Which solvable potential comes closest to a Gaussian shell?

In the continuum in three dimensions, H = −∇² + V(r) (ħ = 1, mass ½), with V(r) = −2e^(−(r − 5)²). With n radial nodes, bound the levels (n = 0, ℓ = 3) and (n = 0, ℓ = 4) by pointwise comparison with solvable potentials. Errors, in brackets, are relative to the binding energy.

Bounds are rounded outwards (lower ones down, upper ones up). Errors and the gap come from the printed numbers.

Let U be V plus the centrifugal term. If U − W ≥ c everywhere, min–max puts each level above c plus W's level, and U − W ≤ c puts it below. Each c is proved in interval arithmetic, for rounded parameters. Only some of the forms tried are listed. On each side the last is the best, leaving aside any that barely improves on a simpler one. Errors are measured from the middle of the node count's interval.

For n = 0, ℓ = 3, U = −2e^(−(r − 5)²) + 12/r², and a validated node count gives −0.4543 < E < −0.4542.
- The Morse form, W = α²b²(e^(−2α(r − s)) − 2e^(−α(r − s))), has the level −α²(b − n − ½)² if b > n + ½, on the whole line, which only lowers it. With α = 0.36, s = 4.65 and b = 3.45: W = 1.542564[e^(−0.72(r − 4.65)) − 2e^(−0.36(r − 4.65))] and U − W ≥ −0.0115, tightest at r ≈ 1.5, 5.1 and ∞. Adding −(0.36·2.95)² ≈ −1.1278 gives E ≥ −1.140 (151%).
- The Pöschl–Teller form, W = α²s(s − 1)/sinh²(αr) − α²b(b + 1) sech²(αr), has the level −α²(b − s − 2n)² if b > s + 2n. With α = 0.13, s = 16.7 and b = 49: W = 4.431011/sinh²(0.13r) − 41.405 sech²(0.13r) and U − W ≤ 17.4132, tightest at r ≈ 4.4 and 5.9. Adding −(0.13·32.3)² ≈ −17.6316 gives E ≤ −0.218 (52%).
The gap is 203%. This is how far the two best curves lie from U:
r | 3.6 | 4.4 | 5.2 | 6.1 | 7.4
probability inside r | 2% | 15% | 50% | 85% | 98%
Morse, below | 1.87 | 0.76 | 0.03 | 1.03 | 1.16
Pöschl–Teller, above | 2.07 | 0.001 | 0.19 | 0.06 | 2.34

For n = 0, ℓ = 4, U = −2e^(−(r − 5)²) + 20/r², and a validated node count gives −0.1473 < E < −0.1472.
- The search found no useful lower bound of this kind.
- The trigonometric Rosen–Morse form, W = s(s − 1)α²/sin²(αr) − bα cot(αr), has the level −b²/(2n + 2s)² + α²(n + s)² inside a wall at π/α. With α = 0.0086, s = 80 and b = 0.944: W = 0.4674272/sin²(0.0086r) − 0.0081184 cot(0.0086r) and U − W ≤ −0.4667, tightest at r ≈ 180. Adding 0.688² − (0.944/160)² ≈ 0.4733 gives E ≤ 0.007 (105%).